Quantum Max Cut on a graph with 12 vertices and 18 edges

On 12 qubits, hᵢⱼ = (1 − SWAPᵢⱼ)/2 projects on a singlet. Bound the top eigenvalue λ of Σ hᵢⱼ over the 18 edges 1–2, 1–6, 2–3, 2–6, 3–4, 3–10, 4–5, 4–10, 5–6, 6–7, 6–8, 7–8, 7–11, 8–9, 9–10, 10–11, 10–12, 11–12.

Bounds are rounded outwards (lower ones down, upper ones up). Percentages come from the printed bounds, and the share of λ that the matching achieves is rounded down.

Any state's score bounds λ from below. A maximum cut, {1,3,4,6,9,11,12} | {2,5,7,8,10}, misses 1–6, 3–4, 7–8, 11–12, and scores 14/2 as a product state. Singlets on the matching 1–6, 2–3, 4–5, 7–11, 8–9, 10–12 leave 1/4 on the other edges, and score 6 + 12/4 = 9.

From above, a star of d edges has Σh ≤ (d+1)/2, so the positive parts of 2⟨h⟩ − 1 form a fractional matching. Its dual, yᵢ + yⱼ ≥ 1 with y = 1/2 on every vertex, gives λ ≤ (18 + 6)/2 = 12.

Squares of Hermitian operators are nonnegative, and expand by h² = h and {hᵢⱼ, hᵢₖ} = (hᵢⱼ + hᵢₖ − hⱼₖ)/2. Images are under (1 12)(2 11)(3 7)(4 8)(5 9)(6 10).
  (4 − 2h₁,₂ − 3h₂,₃ − h₂,₆)² = 16 − 8h₁,₂ − 10.5h₂,₃ − 4.5h₂,₆ − 3h₁,₃ − h₁,₆ − 1.5h₃,₆, weight 9, 2 images
  (8 − 6h₂,₃ − 3(h₃,₄ + h₃,₁₀))² = 64 − 42h₂,₃ − 25.5(h₃,₄ + h₃,₁₀) − 9(h₂,₄ + h₂,₁₀) − 4.5h₄,₁₀, weight 4, 2 images
  (6 − 2h₃,₄ − 4h₄,₅ − 3h₄,₁₀)² = 36 − 13h₃,₄ − 22h₄,₅ − 18h₄,₁₀ − 4h₃,₅ − 3h₃,₁₀ − 6h₅,₁₀, weight 3, 2 images
  (3 − 2(h₄,₅ + h₅,₆))² = 9 − 6(h₄,₅ + h₅,₆) − 2h₄,₆, weight 33, 2 images
  (5 − 2(h₁,₆ + h₅,₆ + h₆,₈) − (h₂,₆ + h₆,₇))² = 25 − 10(h₁,₆ + h₅,₆ + h₆,₈) − 5.5(h₂,₆ + h₆,₇) − (h₁,₂ + h₁,₇ + h₂,₅ + h₂,₈ + h₅,₇ + h₇,₈) − 2(h₁,₅ + h₁,₈ + h₅,₈) − 0.5h₂,₇, weight 7, 2 images
  (3 − 2(h₁,₂ + h₁,₆ + h₂,₆))² = 9 − 6(h₁,₂ + h₁,₆ + h₂,₆), weight 31, 2 images
  (3 − 2(h₃,₄ + h₃,₁₀ + h₄,₁₀))² = 9 − 6(h₃,₄ + h₃,₁₀ + h₄,₁₀), weight 20, 2 images
The weighted sum is ≥ 0, with constant 2×9×16 + 2×4×64 + 2×3×36 + 2×33×9 + 2×7×25 + 2×31×9 + 2×20×9 = 2878. Dropping non-edges, each coefficient of −h should reach 265:
  1–2, 11–12: 9×8 + 7×1 + 31×6 = 265
  1–6, 10–12: 9×1 + 7×10 + 31×6 = 265
  2–3, 7–11: 9×10.5 + 4×42 = 262.5, short by 2.5 each
  2–6, 10–11: 9×4.5 + 7×5.5 + 31×6 = 265
  3–4, 7–8: 4×25.5 + 3×13 + 7×1 + 20×6 = 268
  3–10, 6–7: 4×25.5 + 3×3 + 7×5.5 + 20×6 = 269.5
  4–5, 8–9: 3×22 + 33×6 = 264, short by 1 each
  4–10, 6–8: 4×4.5 + 3×18 + 7×10 + 20×6 = 262, short by 3 each
  5–6, 9–10: 33×6 + 7×10 = 268
Since h ≤ 1, λ ≤ (2878 + 13)/265 < 10.9095.

Diagonalization certifies 9.9154 ≤ λ ≤ 9.9155. Measured from the lower end, the stars are 21% off and these squares 10%. At level k of a hierarchy, a semidefinite program finds the best sum of squares of degree-k polynomials in Paulis or swaps:
  Pauli level 1 (36 moments): λ ≤ 13.3607, 35% off
  swap level 1 (801 moments, 0.3 s): λ ≤ 10.2185, 3.1% off
  Pauli level 2 (801 moments, 0.4 s): λ ≤ 10.0055, 0.91% off

Uncertified ⟨h⟩ at swap level 1 (in brackets, the top eigenstate), for one edge of each symmetry class: 0.59 (0.55) on 1–2, 0.61 (0.74) on 1–6, 0.79 (0.84) on 2–3, 0.28 (0.15) on 2–6, 0.50 (0.55) on 3–4, 0.46 (0.33) on 3–10, 0.78 (0.75) on 4–5, 0.47 (0.39) on 4–10, 0.64 (0.66) on 5–6. The relaxation puts 12.013 on the 36 pairs within {1…6,8,9,10}, where a total spin ≥ 1/2 allows (9 − 1)(9 + 3)/8 = 12. That constraint with its symmetry images gains almost nothing.

Total spin 6 scores 0. For each lower total spin S, the top eigenvalue, and its bound from swap level 1 with ⟨hS²⟩ = S(S+1)⟨h⟩ imposed:
  S = 5, irrep [11,1], dimension 12 − 1 = 11: 3.194; bound 3.206
  S = 4, irrep [10,2], dimension 66 − 12 = 54: 6.197; bound 6.282
  S = 3, irrep [9,3], dimension 220 − 66 = 154: 7.541; bound 7.995
  S = 2, irrep [8,4], dimension 495 − 220 = 275: 8.775; bound 9.323
  S = 1, irrep [7,5], dimension 792 − 495 = 297: 9.669; bound 10.093
  S = 0, irrep [6,6], dimension 924 − 792 = 132: 9.915; bound 10.163
Only S = 0 and 1 have bounds reaching λ.

By the printed squares alone, the matching achieves 9/10.9095 ≥ 82.4% of λ.